Raising a lower bound with T1 and T2 operators, a few at a time: 5 electrons in 6 orbitals of TiCH₂⁻

TiCH₂⁻. It lies in the yz plane. We keep 5 electrons in 6 localized ROHF/def2-SVP orbitals of the doublet, and freeze the other 26. Filled in the mean field: 1 = dyz(Ti), 2 = s(Ti). Half filled: 3 = px(C). Empty: 4 = dxy(Ti), 5 = dx²−y²(Ti), 6 = dxz(Ti).

Let a_p and b_p remove an up and a down electron from orbital p, and E_pq = a_p†a_q + b_p†b_q. Then H = Σ h_pq E_pq + ½ Σ (pq|rs) (E_pq E_rs − δ_qr E_ps) is defined by these rounded integrals, with h_pq = h_qp and (pq|rs) = (qp|rs) = (rs|pq). Any others are set to zero. That can drop small repulsion integrals, apart from their mean field, which we add to h. With that and the rounding, this H is only a model of the active space. Energies are in millihartree.
h11 = −1504, h22 = −904, h33 = −1082, h44 = −1504, h55 = −1504, h66 = −1443, h25 = −16, h36 = −152
(11|11) = 622, (11|22) = 250, (11|33) = 272, (11|44) = 580, (11|55) = 583, (11|66) = 571, (22|22) = 197, (22|33) = 177, (22|44) = 253, (22|55) = 252, (22|66) = 248, (33|33) = 481, (33|44) = 264, (33|55) = 264, (33|66) = 297, (44|44) = 635, (44|55) = 608, (44|66) = 576, (55|55) = 635, (55|66) = 573, (66|66) = 614
(12|12) = 6, (13|13) = 2, (14|14) = 24, (15|15) = 24, (16|16) = 23, (23|23) = 6, (24|24) = 6, (25|25) = 6, (26|26) = 5, (34|34) = 2, (35|35) = 2, (36|36) = 34, (45|45) = 14, (46|46) = 23, (56|56) = 23
(11|25) = 4, (11|36) = 62, (22|25) = 2, (22|36) = 16, (33|25) = 4, (33|36) = −54, (44|25) = 9, (44|36) = 66, (55|25) = 8, (55|36) = 65, (66|25) = 12, (66|36) = 63
(12|15) = −2, (12|46) = 2, (13|16) = 5, (14|23) = 2, (14|26) = 2, (14|35) = 2, (14|56) = 11, (15|34) = −2, (15|46) = −10, (16|24) = 4, (23|35) = 2, (25|36) = 2, (26|56) = 2, (34|46) = 5, (35|56) = 5

E₀ is the lowest energy of this finite-basis H for 5 electrons with total spin 1/2. ⟨H⟩ is linear in the moments γ_pq = ⟨E_pq⟩ and Γ(pq|rs) = ⟨E_pq E_rs⟩ − δ_qr γ_ps, the spin-free one- and two-electron reduced density matrices (RDMs). As H is real, we can take the state to be real, with γ_pq = γ_qp and Γ(pq|rs) = Γ(rs|pq) = Γ(qp|sr). Minimizing ⟨H⟩ over all values of the moments that meet a chosen set of necessary conditions is a semidefinite program, and gives a lower bound (the variational 2-RDM method, or bootstrap).

Our operators are the excitations E_pq, the triplet excitations M_pq = √6 b_p†a_q, the singlet pairs S_pq = b_q a_p + b_p a_q, the triplet pairs T_pq = √6 a_q a_p, the hole pairs S† and T†, and c_p = √2 a_p and c†. The square roots only clear fractions. Averaging a state over all directions of its spin leaves γ and Γ unchanged, so we always do so, for trial states too. Then γ and Γ determine the averages of our operators' products, through ⟨a_p†a_q⟩ = γ_pq/2, ⟨a_p†b_r†b_s a_q⟩ = [2Γ(pq|rs) + Γ(ps|rq)]/6 and ⟨a_p†a_r†a_s a_q⟩ = [Γ(pq|rs) − Γ(ps|rq)]/6, and the same with a and b exchanged.

The N-representability conditions that we impose are:
- Sum rules, two for the number of electrons and one for the total spin: Σ γ_pp = 5, Σ_r Γ(pq|rr) = 4γ_pq and Σ Γ(pq|qp) = −4.
- The square O†O has ⟨O†O⟩ ≥ 0 for every real combination O of the operators in a chosen basis, so that their moment matrix ⟨A†B⟩ is positive semidefinite. It has a block for each type of operator, and the constant 1 counts as type E. Complete blocks give the P (S, T), Q (S†, T†) and G (E, M) conditions.

For a cubic operator O, the three-body terms cancel in the anticommutator {O†, O} = O†O + OO†, which we take as its square. So ⟨{O†, O}⟩ ≥ 0 is one more condition on the same moments (Erdahl). Cubic operators in the basis get blocks of their own, with entries ⟨{A†, B}⟩. The blocks Ec and Ma hold the products E_pq c_r (spin 1/2) and M_pq a_r (spin 3/2), and if complete they give the T2 condition. Sc and Ta hold S_pq c_r (spin 1/2) and T_pq a_r (spin 3/2), and give T1. Not all are independent, as S_pq c_r + S_qr c_p + S_rp c_q = 0. As in the T2′ condition, block Ec can also take linear operators L′ and L″, through ⟨(O + L′)†(O + L′) + (O + L″)(O + L″)†⟩ ≥ 0. We still write this as ⟨{O†, O}⟩, counting L′ and L″ among O's terms and marking them, as in c1′ and c1″.

This H is small enough to diagonalize, so we do that first. To make a trial state, we take the main kets of the exact lowest state, and optimize and round their amplitudes. This trial state, which we don't normalize, gives an upper bound. In its kets, pq creates the singlet pair a_p†b_q† + a_q†b_p†, pp creates a_p†b_p†, and a lone p creates a_p†.
ψ = 200|22 36 1⟩ + 186|22 33 1⟩ − 92|22 35 4⟩ + 58|16 22 3⟩ − 45|22 45 3⟩ − 15|22 66 1⟩ + 7|12 33 5⟩ + 4|15 33 2⟩ − 4|25 36 1⟩ − 3|22 44 1⟩ − 3|22 55 1⟩ − 3|24 33 6⟩ − 2|12 35 6⟩ + 2|22 56 4⟩ − 2|33 44 1⟩ − 2|33 55 1⟩ − |36 44 1⟩ − |36 55 1⟩
Its energy is U ≈ −3284.896, and its correlation energy, counted from the determinant of its most occupied natural orbitals, is 69. The orbitals hold 0.89, 2.00, 1.31, 0.11, 0.12 and 0.58 electrons, each rounded separately. By the gap we mean U minus the lower bound, and by a gain or loss a rise or fall of the lower bound. We also use E₀ to judge our progress and decide when to stop.

We start with every linear and quadratic operator in the basis. The bound is then −3289.84.

At each step we look for single operators or small groups that would rule out the current minimizer, and shortlist them, mainly by cheap estimates that use ψ. We try each candidate by solving again, and keep the one that raises the bound most per operator. Those that we show or work through are picked afterwards: the winner, and a sample that favours large gains and violations. Choices are made before rounding, and ties or very near ties are broken arbitrarily. Gains, losses and computed bounds follow from the rounded gaps, so a very small gain or loss shows as zero. Moments, matrix entries, weights and other diagnostics are each rounded from unrounded values, so they can disagree in the last digits, or show as zero when small. Numbers are computed in floating point unless they are called proved. Proved bounds are rounded outwards, and the windows between them come from the printed numbers, as do percentages. By the minimizer we mean the optimal moments, taken near their analytic centre if they aren't unique.

In tables, O combines the new operators, and perhaps some already in the basis, so that its square has a negative average at the minimizer.

Step 1, showing only what we keep:
step | gap | add | O | ⟨{O†, O}⟩ | in ψ | gain
1 | 4.94 | S33c6 | S33c6 | −0.077 | 0.0022 | 0.67

Step 2. The gap is 4.27. We try 38 candidates, and show 7.
Gains from some candidates: E13c6 and E16c3 → 0.04; E13c6, E16c3 and E54c3 → 0.18; M11a3, M11a6 and M63a6 → 0.37; M11a3 and M63a6 → 0.25; M13a4 and M53a6 → 0.03; S11c3 → 0.13; S11c6 → 0.11.
A larger group can help where its members can't. So when progress is slow, we may also add many of a block's operators at once, and repeatedly drop those that the certificate needs least. Of the groups along the way that are small enough for one step (never over 14) and keep over 15% of the gain that the pruning starts with, we take the one that gains most per operator. Blocks that are hardly violated or lack fewer than four operators are left out. A dash means that the operators added gain too little to be worth pruning, or that pruning left no such group. In blocks Ec, Ma and Sc the pruning starts from only 64 of the missing operators.
block | lowest eigenvalue if complete | missing operators | gain from all | group left by pruning | its gain | per operator
Ec | −0.20 | 228 | 3.79 | E11c6, E13c1, E16c1, E33c3, E33c6, E54c1, E63c6, c6′, c3″ | 0.48 | 0.053
Ma | −0.13 | 90 | 1.88 | M11a3, M11a6, M53a5, M55a6, M63a6 | 1.35 | 0.27
Sc | −0.065 | 89 | 0.54 | S33c2, S36c2 | 0.19 | 0.10
Ta | −0.0078 | 20 | 0.04 | – | – | –
We keep M11a3, M11a6, M53a5, M55a6 and M63a6.

Steps 3 to 5, showing only what we keep:
step | gap | add | O | ⟨{O†, O}⟩ | in ψ | gain
3 | 2.915 | M43a4 | M63a6 − 0.5 M43a4 + 0.2 M11a3 − 0.1 M11a6 | −0.047 | 0.071 | 0.194
4 | 2.721 | M33a6, M44a6 | M63a6 − 0.9 M33a6 − 0.8 M44a6 − 0.3 M11a6 − 0.3 M55a6 | −0.10 | 0.22 | 0.229
5 | 2.492 | S11c3, S44c3, S55c3 | S33c6 − 0.1 S11c3 − 0.1 S44c3 − 0.1 S55c3 | −0.027 | 0.038 | 0.225

Step 6. The gap is 2.267. We try 46 candidates, and show 7.
Gains from some candidates: E13c6, E16c3 and E54c3 → 0.000; M22a3 → 0.014; S14c2 and S23c5 → 0.025; S25c6 → 0.000; S33c2 and S36c2 → 0.000; S33c4 and S66c4 → 0.011; S56c2 and S66c3 → 0.011.
We again add many operators at once and prune them. In blocks Ec, Ma and Sc the pruning starts from only 64 of the missing operators.
block | lowest eigenvalue if complete | missing operators | gain from all | group left by pruning | its gain | per operator
Ec | −0.058 | 228 | 1.816 | E11c3, E13c1, E16c1, E43c4, E44c3, E45c1, E53c5, E55c3, E56c5, E63c3, E63c6, E66c3, c3′, c6′ | 0.587 | 0.042
Ma | −0.060 | 82 | 0.105 | M22a3, M62a5 | 0.021 | 0.011
Sc | −0.049 | 86 | 0.110 | S14c2, S33c2, S33c4, S35c2, S36c2, S55c2, S66c3, S66c5 | 0.046 | 0.0058
Ta | −0.0085 | 20 | 0.057 | T12a3, T12a6, T24a5 | 0.030 | 0.010
We keep E11c3, E13c1, E16c1, E43c4, E44c3, E45c1, E53c5, E55c3, E56c5, E63c3, E63c6, E66c3, c3′ and c6′.

Steps 7 to 9, showing only what we keep:
step | gap | add | O | ⟨{O†, O}⟩ | in ψ | gain
7 | 1.680 | E42c1 | (no short one found with round coefficients and a sizeable violation) | – | – | 0.086
8 | 1.594 | E61c1 | (no short one found with round coefficients and a sizeable violation) | – | – | 0.057
9 | 1.537 | E65c5 | (no short one found with round coefficients and a sizeable violation) | – | – | 0.053

The dual solution is a certificate: it writes ⟨H⟩ as the bound plus nonnegative terms, such as weighted squares. A term's slack is its value in ψ, so the slacks add up to the gap and show where the bound, or ψ, falls short. In a tight certificate, an operator's square can therefore have a large weight only if the operator nearly annihilates ψ. A certificate's split into squares isn't unique, so squares that we quote in different places can come from different splits. If a square averages to −v at the minimizer, forcing it up to zero should raise the bound by about kv²/2, where k is its stiffness. A new operator often gains more than that, since it allows other squares too. One extra solve gives the stiffness of every square: 1/k = gᵀ(∇²Φ)⁻¹g, where g is the gradient of that average with respect to the independent moments, and Φ = −μ Σ log det is the interior-point solver's barrier, summed over the blocks and scalar inequalities, at the central path's point with μ = gap/200.

Step 10. The gap is 1.484. We try 30 candidates, and show 8.
Slack in each block or other part of the certificate, leaving out any that rounds to zero: E 0.20, M 0.23, S 0.17, S† 0.10, T 0.09, T† 0.01, Ec 0.34, Ma 0.31, Sc 0.03.
Terms with most slack, taking at most one from each block: the square of c3′ − 0.88 c6′ − 0.41 E44c3 − 0.35 E55c3 + … with weight 47 has 0.35; the square of M63a6 + 0.27 M11a3 − 0.19 M53a5 − 0.14 M11a6 + … with weight 6.4 has 0.31.
add | lowest eigenvector of the enlarged matrix | eigenvalue −v | eigenvector's square in ψ | k | kv²/2 | gain
E12c4 | 0.6 c3′ − 0.6 c6′ − 0.3 E63c3 − 0.04 E12c4 + … | −0.00044 | 0.0034 | 58000 | 0.006 | 0.022
E36c3 | 0.6 E63c3 − 0.5 E66c3 − 0.3 E63c6 − 0.04 E36c3 + … | −0.0035 | 0.0065 | 1000 | 0.006 | 0.034
E46c4 | 0.6 c3′ − 0.5 c6′ − 0.3 E55c3 − 0.07 E46c4 + … | −0.0014 | 0.0048 | 14000 | 0.014 | 0.060
E64c4 | 0.6 c3′ − 0.6 c6′ − 0.3 E44c3 + 0.04 E64c4 + … | −0.00089 | 0.0037 | 91000 | 0.036 | 0.070
M22a3 | 0.9 M63a6 + 0.3 M22a3 + 0.2 M11a3 − 0.2 M53a5 + … | −0.0022 | 0.038 | 2600 | 0.006 | 0.015
M22a5 | M22a5 | −0.0016 | 0.0014 | 870 | 0.001 | 0.002
S66c3 | S33c6 − 0.07 S44c3 + 0.07 S66c3 − 0.05 S55c3 + … | −0.0031 | 0.012 | 1500 | 0.007 | 0.010
T12a3, T12a6, T24a5 | 0.9 T24a5 − 0.4 T12a6 − 0.08 T12a3 | −0.0068 | 0.0021 | 1300 | 0.030 | 0.050
We keep E64c4, which takes two electrons from dxy(Ti) and puts one into dxz(Ti).

Step 11. The gap is 1.414. We try 31 candidates, and show 7.
The minimizer has γ55 = 0.30 (0.12 in ψ) and γ44 = 0.18 (0.11 in ψ). For A = T24a5 and B = T12a6,
⟨{A†, A}⟩ = 6 − 3γ22 − 3γ44 − 3γ55 + Γ(22|44) + Γ(22|55) − Γ(24|42) − Γ(25|52) + Γ(44|55) − Γ(45|54) = 0.1592
⟨{A†, B}⟩ = −Γ(14|65) + Γ(15|64) = 0.3542, ⟨{B†, B}⟩ = 6 − 3γ11 − 3γ22 − 3γ66 + Γ(11|22) + Γ(11|66) − Γ(12|21) − Γ(16|61) + Γ(22|66) − Γ(26|62) = 0.762
So O = A − 0.5B has ⟨{O†, O}⟩ = −0.0045, against 0.0035 in ψ.
Adding T12a6 and T24a5 would give the enlarged matrix the lowest eigenvalue −0.0046, whose eigenvector's square has stiffness 1300, which suggests a gain of 0.014. They gain 0.018, though neither helps alone.
Other candidates:
add | eigenvector | −v | in ψ | k | kv²/2 | gain
E14c5, E36c3, E41c5 | 0.6 E63c3 − 0.4 E66c3 + 0.4 c3′ − 0.3 E63c6 + … | −0.0076 | 0.0059 | 740 | 0.021 | 0.067
E22c6 | 0.5 E63c3 − 0.5 E66c3 + 0.4 c3′ + 0.03 E22c6 + … | −0.0016 | 0.0066 | 1400 | 0.002 | 0.025
E23c2 | 0.6 c6′ − 0.6 c3′ + 0.3 E44c3 + 0.09 E23c2 + … | −0.00030 | 0.0032 | 150000 | 0.007 | 0.020
E46c4 | 0.6 c3′ − 0.5 c6′ − 0.3 E55c3 − 0.07 E46c4 + … | −0.0013 | 0.0049 | 15000 | 0.013 | 0.056
M22a3 | 0.9 M63a6 + 0.4 M22a3 + 0.2 M11a3 − 0.2 M53a5 + … | −0.0023 | 0.037 | 2400 | 0.006 | 0.014
S66c3 | S33c6 + 0.06 S66c3 − 0.05 S55c3 − 0.04 S44c3 + … | −0.0025 | 0.0070 | 1100 | 0.003 | 0.005
We keep E46c4, which takes two electrons from dxy(Ti) and dxz(Ti) and puts one into dxy(Ti).

Step 12. The gap is 1.358. We try 39 candidates, and show 6.
Gains from some candidates: E36c3 → 0.038; E66c6 → 0.040; M22a3 → 0.012; S14c2 → 0.001; S66c3 → 0.006; T12a3, T12a6 and T24a5 → 0.047.
We again add many operators at once and prune them. In blocks Ec, Ma and Sc the pruning starts from only 64 of the missing operators.
block | lowest eigenvalue if complete | missing operators | gain from all | group left by pruning | its gain | per operator
Ec | −0.040 | 209 | 0.907 | E14c5, E15c4, E33c3, E33c6, E36c3, E41c5, E51c4, E54c1, E66c6 | 0.511 | 0.057
Ma | −0.0050 | 82 | 0.027 | – | – | –
Sc | −0.0044 | 86 | 0.027 | – | – | –
Ta | −0.0084 | 20 | 0.087 | – | – | –
We keep E14c5, E15c4, E33c3, E33c6, E36c3, E41c5, E51c4, E54c1 and E66c6.

Step 13. The gap is 0.847. We try 40 candidates, and show 7.
Slack by part: E 0.16, M 0.15, S 0.07, S† 0.06, T 0.01, Ec 0.38, Sc 0.02.
Terms with most slack: the square of c3′ − 0.92 c6′ − 0.41 E44c3 − 0.4 E55c3 + … with weight 46 has 0.33; the square of E36 − 0.95 E33 + 0.89 E44 + 0.89 E55 + … with weight 37 has 0.07.
The minimizer has γ55 = 0.24 (0.12 in ψ). For A = T24a5, B = T12a6 and C = T12a3,
⟨{A†, A}⟩ = 6 − 3γ22 − 3γ44 − 3γ55 + Γ(22|44) + Γ(22|55) − Γ(24|42) − Γ(25|52) + Γ(44|55) − Γ(45|54) = 0.1899
⟨{A†, B}⟩ = −Γ(14|65) + Γ(15|64) = 0.4162, ⟨{B†, B}⟩ = 6 − 3γ11 − 3γ22 − 3γ66 + Γ(11|22) + Γ(11|66) − Γ(12|21) − Γ(16|61) + Γ(22|66) − Γ(26|62) = 0.905
⟨{A†, C}⟩ = −Γ(14|35) + Γ(15|34) = 0.392, ⟨{B†, C}⟩ = −3γ36 + Γ(11|36) − Γ(13|61) + Γ(22|36) − Γ(23|62) = 0.801, ⟨{C†, C}⟩ = 6 − 3γ11 − 3γ22 − 3γ33 + Γ(11|22) + Γ(11|33) − Γ(12|21) − Γ(13|31) + Γ(22|33) − Γ(23|32) = 1.21
So O = A − 0.4B − 0.05C has ⟨{O†, O}⟩ = −0.0024, against 0.0012 in ψ.
Adding T12a3, T12a6 and T24a5 would give eigenvalue −0.0022 and stiffness 2300, so we expect 0.006. They gain 0.010, though none of them helps alone.
Other candidates:
add | eigenvector | −v | in ψ | k | kv²/2 | gain
E36c6 | 0.7 c6′ − 0.4 c3′ + 0.3 E63c3 + 0.04 E36c6 + … | −0.00031 | 0.0022 | 300000 | 0.014 | 0.024
E52c3 | 0.6 c3′ − 0.5 c6′ − 0.3 E55c3 − 0.01 E52c3 + … | −0.00020 | 0.0028 | 590000 | 0.012 | 0.020
E52c6 | 0.6 c6′ − 0.6 c3′ + 0.2 E44c3 + 0.006 E52c6 + … | −0.000035 | 0.0027 | 840000 | 0.001 | 0.003
c6″ | 0.5 c6′ − 0.4 c3′ + 0.3 E63c6 + 0.3 c6″ + … | −0.00032 | 0.0013 | 24000 | 0.001 | 0.004
M13a6, M53a4 | 0.9 M13a6 + 0.3 M53a4 | −0.013 | 0.0012 | 57 | 0.005 | 0.007
S66c3 | S33c6 + 0.05 S66c3 − 0.03 S44c3 − 0.03 S55c3 + … | −0.0016 | 0.0028 | 5400 | 0.007 | 0.009
We keep E36c6, which takes two electrons from dxz(Ti) and puts one into px(C).

Step 14. The gap is 0.823. We try 38 candidates, and show 9.
The minimizer has Γ(33|66) = 0.551 (0.572 in ψ) and Γ(33|33) = 0.607 (0.624 in ψ). For A = S33c6, B = S66c3, C = S44c3 and D = S55c3,
⟨{A†, A}⟩ = 8 − 8γ33 − 4γ66 + 4Γ(33|33) + 4Γ(33|66) = 0.00481
⟨{A†, B}⟩ = 4γ36 − 4Γ(33|36) − 4Γ(36|66) = −0.0290, ⟨{B†, B}⟩ = 8 − 4γ33 − 8γ66 + 4Γ(33|66) + 4Γ(66|66) = 0.58
⟨{A†, C}⟩ = −4Γ(34|64) = 0.073, ⟨{B†, C}⟩ = 4Γ(46|46) = 0.01, ⟨{C†, C}⟩ = 8 − 4γ33 − 8γ44 + 4Γ(33|44) + 4Γ(44|44) = 2.27
⟨{A†, D}⟩ = −4Γ(35|65) = 0.062, ⟨{B†, D}⟩ = 4Γ(56|56) = 0.01, ⟨{C†, D}⟩ = 4Γ(45|45) = 0.00, ⟨{D†, D}⟩ = 8 − 4γ33 − 8γ55 + 4Γ(33|55) + 4Γ(55|55) = 2.01
So O = A + 0.05B − 0.03C − 0.03D has ⟨{O†, O}⟩ = −0.00095, against 0.0021 in ψ.
Adding S66c3 would give eigenvalue −0.0015 and stiffness 5700, so we expect 0.006. It gains 0.009.
Other candidates:
add | eigenvector | −v | in ψ | k | kv²/2 | gain
E12c4 | 0.8 c6′ − 0.3 c3′ + 0.3 E63c3 + 0.03 E12c4 + … | −0.00016 | 0.0022 | 160000 | 0.002 | 0.007
E24c1 | 0.5 c6′ + 0.4 E63c3 + 0.4 c3′ + 0.014 E24c1 + … | −0.00042 | 0.0015 | 54000 | 0.005 | 0.010
E52c3 | 0.6 c3′ − 0.5 c6′ − 0.3 E55c3 − 0.01 E52c3 + … | −0.00021 | 0.0026 | 560000 | 0.012 | 0.020
E62c5 | 0.8 c6′ + 0.4 E63c3 − 0.2 E33c3 + 0.015 E62c5 + … | −0.000084 | 0.0018 | 170000 | 0.001 | 0.003
c3″ | 0.4 c3′ − 0.3 c3″ + 0.3 E63c3 − 0.3 E66c3 + … | −0.00016 | 0.0022 | 43000 | 0.001 | 0.003
c6″ | 0.6 c6′ − 0.5 c3′ + 0.2 c6″ + 0.2 E63c6 + … | −0.00039 | 0.0016 | 68000 | 0.005 | 0.017
M13a6, M53a4 | 0.9 M13a6 + 0.3 M53a4 | −0.011 | 0.0012 | 61 | 0.004 | 0.005
T12a3, T12a6, T24a5 | 0.9 T24a5 − 0.4 T12a6 − 0.04 T12a3 | −0.0021 | 0.00079 | 2300 | 0.005 | 0.009
We keep E52c3, which takes two electrons from s(Ti) and px(C) and puts one into dx²−y²(Ti).

Step 15. The gap is 0.803. We try 37 candidates, and show 4.
Gains from some candidates: E25c6 → 0.005; c6″ → 0.017; M13a6 and M53a4 → 0.005; S66c3 → 0.008.
We again add many operators at once and prune them. In blocks Ec, Ma and Sc the pruning starts from only 64 of the missing operators.
block | lowest eigenvalue if complete | missing operators | gain from all | group left by pruning | its gain | per operator
Ec | −0.014 | 198 | 0.352 | E26c2, c6″ | 0.044 | 0.022
Ma | −0.012 | 82 | 0.009 | – | – | –
Sc | −0.0035 | 86 | 0.019 | – | – | –
Ta | −0.0034 | 20 | 0.024 | – | – | –
We keep E26c2 and c6″.

Step 16. The gap is 0.759. We try 30 candidates, and show 6.
The minimizer has γ11 = 0.77 (0.89 in ψ). For A = M13a6 and B = M53a4,
⟨{A†, A}⟩ = 3γ11 − 2Γ(11|33) − 2Γ(11|66) − Γ(13|31) − Γ(16|61) + Γ(33|66) − Γ(36|63) = 0.012
⟨{A†, B}⟩ = −2Γ(15|46) − Γ(16|45) = −0.054, ⟨{B†, B}⟩ = 3γ55 + Γ(33|44) − 2Γ(33|55) − Γ(34|43) − Γ(35|53) − 2Γ(44|55) − Γ(45|54) = 0.13
So O = A + 0.4B has ⟨{O†, O}⟩ = −0.010, against 0.0014 in ψ.
Adding M13a6 and M53a4 would give eigenvalue −0.010 and stiffness 66, so we expect 0.003. They gain 0.005, though neither helps alone.
Other candidates:
add | eigenvector | −v | in ψ | k | kv²/2 | gain
E24c1 | 0.5 c3′ + 0.5 c6′ − 0.3 E66c3 + 0.012 E24c1 + … | −0.00028 | 0.0014 | 65000 | 0.003 | 0.010
E44c6 | 0.7 c6′ + 0.4 E63c3 − 0.3 c3′ − 0.1 E44c6 + … | −0.00062 | 0.0014 | 20000 | 0.004 | 0.026
E55c6 | 0.5 c6′ + 0.5 c3′ − 0.3 E33c6 + 0.023 E55c6 + … | −0.000091 | 0.0013 | 78000 | <0.001 | 0.003
S66c3 | S33c6 + 0.05 S66c3 − 0.03 S44c3 − 0.03 S55c3 + … | −0.0016 | 0.0027 | 5900 | 0.008 | 0.011
T12a3, T12a6, T24a5 | 0.9 T24a5 − 0.4 T12a6 − 0.04 T12a3 | −0.0013 | 0.00077 | 2500 | 0.002 | 0.004
We keep E44c6, which takes two electrons from dxy(Ti) and dxz(Ti) and puts one into dxy(Ti).

Step 17. The gap is 0.733. We try 34 candidates, and show 8.
(a) The minimizer has Γ(33|66) = 0.550 (0.572 in ψ) and Γ(33|33) = 0.607 (0.624 in ψ). For A = S33c6, B = S66c3, C = S44c3 and D = S55c3,
⟨{A†, A}⟩ = 8 − 8γ33 − 4γ66 + 4Γ(33|33) + 4Γ(33|66) = 0.00464
⟨{A†, B}⟩ = 4γ36 − 4Γ(33|36) − 4Γ(36|66) = −0.0297, ⟨{B†, B}⟩ = 8 − 4γ33 − 8γ66 + 4Γ(33|66) + 4Γ(66|66) = 0.58
⟨{A†, C}⟩ = −4Γ(34|64) = 0.071, ⟨{B†, C}⟩ = 4Γ(46|46) = 0.01, ⟨{C†, C}⟩ = 8 − 4γ33 − 8γ44 + 4Γ(33|44) + 4Γ(44|44) = 2.27
⟨{A†, D}⟩ = −4Γ(35|65) = 0.061, ⟨{B†, D}⟩ = 4Γ(56|56) = 0.01, ⟨{C†, D}⟩ = 4Γ(45|45) = 0.00, ⟨{D†, D}⟩ = 8 − 4γ33 − 8γ55 + 4Γ(33|55) + 4Γ(55|55) = 2.00
So O = A + 0.05B − 0.03C − 0.03D has ⟨{O†, O}⟩ = −0.0010, against 0.0021 in ψ.
Adding S66c3 would give eigenvalue −0.0016 and stiffness 7200, so we expect 0.009. It gains 0.011.
(b) The minimizer has γ55 = 0.25 (0.12 in ψ). For A = T24a5, B = T12a6 and C = T12a3,
⟨{A†, A}⟩ = 6 − 3γ22 − 3γ44 − 3γ55 + Γ(22|44) + Γ(22|55) − Γ(24|42) − Γ(25|52) + Γ(44|55) − Γ(45|54) = 0.1844
⟨{A†, B}⟩ = −Γ(14|65) + Γ(15|64) = 0.4026, ⟨{B†, B}⟩ = 6 − 3γ11 − 3γ22 − 3γ66 + Γ(11|22) + Γ(11|66) − Γ(12|21) − Γ(16|61) + Γ(22|66) − Γ(26|62) = 0.878
⟨{A†, C}⟩ = −Γ(14|35) + Γ(15|34) = 0.377, ⟨{B†, C}⟩ = −3γ36 + Γ(11|36) − Γ(13|61) + Γ(22|36) − Γ(23|62) = 0.768, ⟨{C†, C}⟩ = 6 − 3γ11 − 3γ22 − 3γ33 + Γ(11|22) + Γ(11|33) − Γ(12|21) − Γ(13|31) + Γ(22|33) − Γ(23|32) = 1.18
So O = A − 0.4B − 0.05C has ⟨{O†, O}⟩ = −0.0012, against 0.0012 in ψ.
Adding T12a3, T12a6 and T24a5 would give eigenvalue −0.0013 and stiffness 2500, so we expect 0.002. They gain 0.004, though none of them helps alone.
Gains from other candidates: E23c5 → 0.008; E24c1 → 0.010; M13a6 and M53a4 → 0.002; T12a6, T13a5 and T24a5 → 0.000; T12a6 and T24a5 → 0.000; T12a6, T24a5 and T34a6 → 0.000.
We keep S66c3, which takes three electrons from px(C) and dxz(Ti). The new certificate has S66c3 in the square of S33c6 + 0.05 S66c3 − 0.03 S44c3 − 0.03 S55c3 + …, with weight 8.7.

Step 18. The gap is 0.722. We try 37 candidates, and show 7.
The minimizer has γ55 = 0.26 (0.12 in ψ). For A = T24a5, B = T12a6 and C = T12a3,
⟨{A†, A}⟩ = 6 − 3γ22 − 3γ44 − 3γ55 + Γ(22|44) + Γ(22|55) − Γ(24|42) − Γ(25|52) + Γ(44|55) − Γ(45|54) = 0.1832
⟨{A†, B}⟩ = −Γ(14|65) + Γ(15|64) = 0.4002, ⟨{B†, B}⟩ = 6 − 3γ11 − 3γ22 − 3γ66 + Γ(11|22) + Γ(11|66) − Γ(12|21) − Γ(16|61) + Γ(22|66) − Γ(26|62) = 0.873
⟨{A†, C}⟩ = −Γ(14|35) + Γ(15|34) = 0.376, ⟨{B†, C}⟩ = −3γ36 + Γ(11|36) − Γ(13|61) + Γ(22|36) − Γ(23|62) = 0.764, ⟨{C†, C}⟩ = 6 − 3γ11 − 3γ22 − 3γ33 + Γ(11|22) + Γ(11|33) − Γ(12|21) − Γ(13|31) + Γ(22|33) − Γ(23|32) = 1.18
So O = A − 0.4B − 0.05C has ⟨{O†, O}⟩ = −0.0014, against 0.0012 in ψ.
Adding T12a3, T12a6 and T24a5 would give eigenvalue −0.0013 and stiffness 2500, so we expect 0.002. They gain 0.004, though none of them helps alone.
Other candidates:
add | eigenvector | −v | in ψ | k | kv²/2 | gain
E22c6 | 0.8 c6′ + 0.4 c6″ − 0.2 E33c6 − 0.09 E22c6 + … | −0.000085 | 0.00038 | 510000 | 0.002 | 0.011
E23c5 | 0.6 c3′ − 0.3 E66c3 − 0.3 E44c3 + 0.016 E23c5 + … | −0.00027 | 0.0020 | 91000 | 0.003 | 0.009
E24c1 | 0.5 c3′ + 0.5 c6′ − 0.3 E66c3 + 0.012 E24c1 + … | −0.00030 | 0.0014 | 69000 | 0.003 | 0.011
E62c5 | 0.6 c6′ + 0.3 c3′ + 0.3 c6″ + 0.009 E62c5 + … | −0.000029 | 0.00078 | 150000 | <0.001 | 0.002
M13a6, M53a4 | 0.9 M13a6 + 0.4 M53a4 | −0.0051 | 0.0012 | 62 | 0.001 | 0.002
S14c2 | S33c6 − 0.2 S14c2 + 0.05 S66c3 − 0.04 S11c3 + … | −0.00038 | 0.0024 | 14000 | 0.001 | 0.004
We keep E22c6, which takes two electrons from s(Ti) and dxz(Ti) and puts one into s(Ti).

At steps 4, 5, 8, 13, 16 and 17 we also tried adding many operators at once and pruning them, but got no better small group. With 47 operators added, the bound is −3285.607 and the gap is 0.711. We stop here, after trying two more steps and undoing them, because they gain little per operator. The first one's best candidate, E24c1, would gain only 0.009. Adding many operators at once and pruning them gives no better small group.

To judge what completing one block would gain, we can add up kv²/2 over the negative eigenvectors that it would have at the last minimizer:
block | lowest eigenvalue | Σ kv²/2 | gain
Ec | −0.011 | 0.043 | 0.270
Ma | −0.0068 | 0.002 | 0.003
Sc | −0.0012 | 0.005 | 0.010
Ta | −0.0023 | 0.007 | 0.016
Completing every cubic block would leave a gap of 0.427.

Call an orbital full if it holds over 1.5 electrons in ψ, empty if under 0.5, and otherwise half-full. This is what the bound loses when a whole class of operators is taken out of the basis, leaving aside the constant and any linear operators:
block | takes electrons from | puts them into | operators | loss
Ec | half-full, half-full | half-full | 12 | 1.546
Ec | empty, empty | half-full | 4 | 0.451
Ec | full, half-full | full | 2 | 0.044
Ec | empty, half-full | empty | 11 | 1.546
Ec | full, half-full | empty | 2 | 0.095
Ma | half-full, half-full | half-full | 4 | 0.000
Ma | empty, half-full | empty | 4 | 0.000
Sc | half-full, half-full, half-full | – | 3 | 0.095
Sc | empty, empty, half-full | – | 2 | 0.042

The sum-of-squares certificate for the conditions that we chose, rounded to rational numbers and verified in exact arithmetic, proves E₀ ≥ −3285.607. These are some of its main squares:
weight | operator | slack
37 | E36 − 0.94 E33 + 0.91 E44 + 0.89 E66 + … | 0.06
19 | T45 + 0.42 T16 + 0.05 T13 − 0.04 T24 | 0.01
17 | S66 + 0.49 S11 + 0.37 S55 + 0.36 S44 + … | 0.03
154 | c6′ + 0.49 c6″ − 0.32 c3′ − 0.21 E33c6 + … | 0.17
22 | c3′ − 0.42 E44c3 − 0.4 E66c3 − 0.4 E11c3 + … | 0.11
9.2 | S33c6 + 0.05 S66c3 − 0.03 S44c3 − 0.03 S55c3 + … | 0.02
To see why T45 and T16 go together, note that T45|22 35 4⟩ = T16|22 36 1⟩. These kets have amplitudes −92 and 200 in ψ, so they cancel in T45 + 0.46 T16. Its square averages to 0.0010 in ψ, against 0.23 for T45 alone.
Since S55 takes an electron from the nearly empty dx²−y²(Ti), it nearly annihilates ψ, and its square averages to only 0.0005 there.

With the trial state, we have proved −3285.607 ≤ E₀ ≤ −3284.896, a window of 0.711, or 1.0% of ψ's correlation energy. Our earlier diagonalization gave E₀ ≈ −3284.985, so the lower bound is off by 0.622 and the upper by 0.089.